Electrons at fillings 1/7, 1/4 and 2/5 of the lowest Landau level, with bare Coulomb repulsion

Spin-polarized electrons on the infinite plane are confined to the lowest Landau level, with ν particles per flux quantum. Lengths are in magnetic lengths ℓ, and energies in e²/ℓ. The pair potential is v(r) = 1/r, with transform v̂(k) = 2π/k. We bound ε, the least interaction energy per particle less the uniform mean field, in this projected model.

Bounds are rounded outwards: lower ones and their terms down, and upper ones (the trial states' energies) up. Gaps and percentages come from the printed numbers.

The guiding centres Rⱼ have a structure factor s = ⟨|Σⱼ exp(ik·Rⱼ)|²⟩/N ≥ 0, averaged over angles and without the mean density's peak. Write x = k² and [f] = ∫s f exp(−x/2) dx. A particle has on average aₘ = 2ν − 2(−1)ᵐ + [Lₘ] ≥ 0 partners of relative angular momentum m, with Laguerre's Lₘ(x). The statistics make aₘ = 0 for even m. With U = 1/(2√x), ε = ε₀ + [U]/2, where ε₀ = −½∫U exp(−x/2) dx = −0.62666, rounded down. Since s ≥ 0, any W ≤ U has [W] ≤ [U]. A certificate is a W whose moment the constraints bound from below. Interval arithmetic proves each inequality for all x > 0.

Those are the pair constraints. For three-fermion operators O, ⟨O†O + OO†⟩ ≥ 0 gives matrix conditions on the same unknowns. T2 is for a pair with odd m and a hole with angular momentum j about it, up to some m + j. Its diagonal is aₘ/4 + [ψ] ≥ 1, where ψ = 2(i!/(i + l)!) xˡ Lᵢ⁽ˡ⁾(x)² exp(−x/2), i = min(m, j) and l = |m − j|. T1 is for three particles, up to some total angular momentum, and starts with 3a₁ + a₃ ≥ 16 − 16/(3ν).

ν = 1/7.
W = 0.509L₀ + 0.119L₁ + 0.038L₂ + 0.013L₃ = 0.679 − 0.234x + 0.077x²/2 − 0.013x³/6 ≤ U

x | 0.5 | 1 | 1.5 | 2 | 4 | 7.3 | 10 | 15
U | 0.7071 | 0.5000 | 0.4082 | 0.3536 | 0.2500 | 0.1851 | 0.1581 | 0.1291
W | 0.5714 | 0.4813 | 0.4073 | 0.3477 | 0.2203 | 0.1796 | 0.0223 | −1.481

So [W] = 0.83 − 1.358ν + 0.119a₁ + 0.013a₃, and ε ≥ −0.62666 + 0.31800 = −0.30866.

ν = 1/4. Use T2 for m = 1 and j = 2, with ψ = x(2 − x)² exp(−x/2).
W = 0.4636L₀ + 0.0917L₁ + 0.0178L₂ + 0.0022L₃ + 0.0148ψ = 0.5753 − 0.1339x + 0.0244x²/2 − 0.0022x³/6 + 0.0148ψ ≤ U

x | 0.5 | 1 | 2 | 4 | 7.3 | 12
U | 0.7071 | 0.5000 | 0.3536 | 0.2500 | 0.1851 | 0.1443
W | 0.5243 | 0.4622 | 0.3534 | 0.2435 | 0.1842 | 0.1357

So [W] = 0.7898 − 1.1506ν + 0.088a₁ + 0.0022a₃ + 0.0148(a₁/4 + [ψ] − 1), and ε ≥ −0.62666 + 0.25107 = −0.37559.

ν = 2/5.
W = 0.4446L₀ + 0.0759L₁ + 0.0188L₂ + 0.0048L₃ = 0.5441 − 0.1279x + 0.0332x²/2 − 0.0048x³/6 ≤ U

x | 0.5 | 1 | 2 | 2.8 | 4 | 7.2 | 10 | 15
U | 0.7071 | 0.5000 | 0.3536 | 0.2988 | 0.2500 | 0.1863 | 0.1581 | 0.1291
W | 0.4842 | 0.4320 | 0.3483 | 0.2986 | 0.2469 | 0.1852 | 0.1251 | −0.3394

So [W] = 0.34292 + 0.0615a₁ + 0.0048(3a₁ + a₃ − 8/3), and ε ≥ −0.62666 + 0.17146 = −0.45520.

Upper bounds come from Hartree–Fock states. Uniform occupation gives νε₀, and each density wave adds its direct energy less its exchange.

State | ν = 1/7 | ν = 1/4 | ν = 2/5
uniform occupation | −0.0895 | −0.1566 | −0.2506
stripes | −0.2426 (period 5.8) | −0.3161 (period 4.7) | −0.3919 (period 4.2)
triangular Wigner crystal | −0.2793 | −0.3511 | −0.4122
triangular crystal of 2-particle bubbles | −0.1796 | −0.2909 | −0.3905

Optimized lower bounds follow, first from the pair constraints up to a given m, and last with one group of them left out.

Constraints | ν = 1/7 | ν = 1/4 | ν = 2/5 | Time
s ≥ 0 alone | −0.6267 | −0.6267 | −0.6267 | –
m ≤ 1 | −0.3461 | −0.3971 | −0.4624 | 0.04 s
m ≤ 3 | −0.3074 | −0.3763 | −0.4584 | 0.05 s
m ≤ 5 | −0.2947 | −0.3735 | −0.4567 | 0.07 s
m ≤ 7 | −0.2900 | −0.3735 | −0.4567 | 0.08 s
m ≤ 11 | −0.2882 | −0.3732 | −0.4559 | 0.1 s
m ≤ 15 | −0.2882 | −0.3729 | −0.4559 | 0.1 s
m ≤ 19 | −0.2881 | −0.3728 | −0.4559 | 0.1 s
pairs and T1 to 15 | −0.2881 | −0.3728 | −0.4539 | 0.2 s
pairs and T2 to 4 | −0.2881 | −0.3728 | −0.4559 | 0.2 s
pairs and T2 to 10 | −0.2881 | −0.3717 | −0.4476 | 0.3 s
pairs and T1 to 15 and T2 to 16 | −0.2879 | −0.3689 | −0.4462 | 1.0 s
m ≤ 19 without the statistics' zeros | −0.2881 | −0.3732 | −0.4582 | –
m ≤ 19 without aₘ ≥ 0 | −0.4054 | −0.4330 | −0.4718 | –

With gaps relative to the best trial state's gain over uniform occupation:
At ν = 1/7, −0.2879 ≤ ε ≤ −0.2793 (4.5%); T1 and T2 close 2.3% of the gap that pairs leave.
At ν = 1/4, −0.3689 ≤ ε ≤ −0.3511 (9.2%); T1 and T2 close 18% of the gap that pairs leave.
At ν = 2/5, −0.4462 ≤ ε ≤ −0.4122 (21%); T1 and T2 close 22% of the gap that pairs leave.

The first amplitudes at the relaxations' optima are uncertified, and 0 means under 0.0005.

m | 1 | 3 | 5 | 7
pseudopotential Vₘ | 0.443 | 0.277 | 0.218 | 0.186
ν = 1/7: aₘ with pair constraints | 0 | 0 | 0 | 0
with T1 and T2 | 0 | 0 | 0 | 0
in the best trial state | 0 | 0.01 | 0.10 | 0.39
ν = 1/4: aₘ with pair constraints | 0 | 0 | 0.60 | 5.27
with T1 and T2 | 0 | 0 | 2.35 | 0.93
in the best trial state | 0.06 | 0.54 | 1.42 | 1.78
ν = 2/5: aₘ with pair constraints | 0 | 2.04 | 4.31 | 0.15
with T1 and T2 | 0.06 | 2.98 | 1.76 | 0.76
in the best trial state | 0.58 | 2.01 | 2.11 | 1.28